Random springs in a harmonic Lieb lattice: the zero-point energy

Atoms of mass 1 on the infinite Lieb lattice (A sites at the corners of squares and B sites on their edges) have one displacement x each. An A site (1/3 of all) has 4 neighbours, and a B site has 2 neighbours. A bond costs ½K(x_i − x_j)², with K = 1. Independently, with probability 1/3, each bond has its stiffness multiplied by 3.
Bound the quantum ground-state energy per atom, e, with ħ = 1.

Bounds and ranges, including those in percent, are rounded outwards (lower ends down, upper ends up). Gaps and other percentages come from the printed bounds.

Let ξ = 1 or 3 be the factor on a bond's stiffness, so that ξ_k = ⟨ξᵏ⟩ = 5/3, 11/3, 29/3, 83/3, 245/3. With D the force-constant matrix in mass-weighted coordinates, e = ½ tr √D per atom. This is 0.75734 to 0.75739 if every ξ = 1, and 1.31176 to 1.31183 if every ξ = 3. It is jointly concave in the ξ's and, as a trace norm, jointly convex in their square roots. By Jensen's inequality, the uniform crystal with ξ = 5/3 gives e ≤ 0.9778, and that with ξ = 1.547 ≤ ⟨√ξ⟩² gives e ≥ 0.9419. The latter is also the energy of two pure domains, up to rounding.

At most μ₀ = 1 mode per atom can have ω > 0. The moments μ_k = tr Dᵏ per atom are sums over closed walks on the springs. Staying on one has the weight K(1/m_i + 1/m_j), and stepping to another at the same atom ±K/m. Using one bond j times brings a factor ξ_j:
μ₁ = (8/3)ξ₁ = 40/9
μ₂ = (16/3)ξ₂ + (16/3)ξ₁² = 928/27
μ₃ = (32/3)ξ₃ + 32ξ₁ξ₂ + 8ξ₁³ = 9064/27
μ₄ = (64/3)ξ₄ + (256/3)ξ₁ξ₃ + 48ξ₂² + 96ξ₁²ξ₂ + 8ξ₁⁴ = 295640/81
μ₅ = (128/3)ξ₅ + (640/3)ξ₁ξ₄ + (800/3)ξ₂ξ₃ + 320ξ₁²ξ₃ + 360ξ₁ξ₂² + 160ξ₁³ξ₂ = 3414040/81

Now 2e sums ω over the modes, and μ_k sums ω²ᵏ. By Hölder's inequality, e ≤ ½√(μ₀μ₁) ≤ 1.0541 and e ≥ ½√(μ₁³/μ₂) ≥ 0.7991. Polynomials that are nonnegative for ω ≥ 0 and have no odd power beyond ω, summed over the modes, do better:
(ω − 1.5)²(ω − 3.5)²(ω² + 10ω + 30.25) = ω⁶ − 34.25ω⁴ + 576.4375ω² − 1312.5ω + 833.765625 ≥ 0, so 2625e ≤ 833.765625μ₀ + 576.4375μ₁ − 34.25μ₂ + μ₃, or e ≤ 0.9731.
ω(ω − 2)²(ω − 3)²(31ω³ + 310ω² + 1111ω + 1500) = 31ω⁸ − 842ω⁶ + 8623ω⁴ − 50004ω² + 54000ω ≥ 0, so 108000e ≥ 50004μ₁ − 8623μ₂ + 842μ₃ − 31μ₄, or e ≥ 0.8831.

Such polynomials with n double roots need the moments up to μ_2n, and the best roots are Gauss nodes. The moments are exact, from an expansion in the fluctuations of ξ with the listed number of terms.
n | μ_2n/μ_(2n−1) | terms | e ≥ | e ≤ | gap/upper bound | seconds from n − 1 to n
2 | 10.9 | 115 | 0.903 | 0.972 | 7.1% | 0.002
3 | 12.0 | 547 | 0.9302 | 0.9600 | 3.1% | 0.003
4 | 12.7 | 2510 | 0.9404 | 0.9560 | 1.6% | 0.008
5 | 13.3 | 11146 | 0.9454 | 0.9545 | 0.95% | 0.03
6 | 13.7 | 48622 | 0.9478 | 0.9536 | 0.61% | 0.2
8 | 14.4 | 902236 | 0.95025 | 0.95290 | 0.28% | 4
9 | 14.6 | 3835178 | 0.95079 | 0.95273 | 0.20% | 26
In all, 0.95079 ≤ e ≤ 0.95273.

The random mixture lies 0.9% to 1.2% above two pure domains. At other probabilities, with n = 8:
probability | μ₁ | μ₂ | e ≥ | e ≤ | excess over domains
0.1 | 3.2 | 17.28 | 0.81485 | 0.81738 | 0.2% to 0.6%
0.25 | 4 | 28 | 0.90237 | 0.90502 | 0.7% to 1.1%
0.5 | 16/3 | 48 | 1.04434 | 1.04679 | 0.9% to 1.2%
0.75 | 20/3 | 212/3 | 1.18071 | 1.18268 | 0.6% to 0.9%
0.9 | 112/15 | 6416/75 | 1.25955 | 1.26115 | 0.2% to 0.4%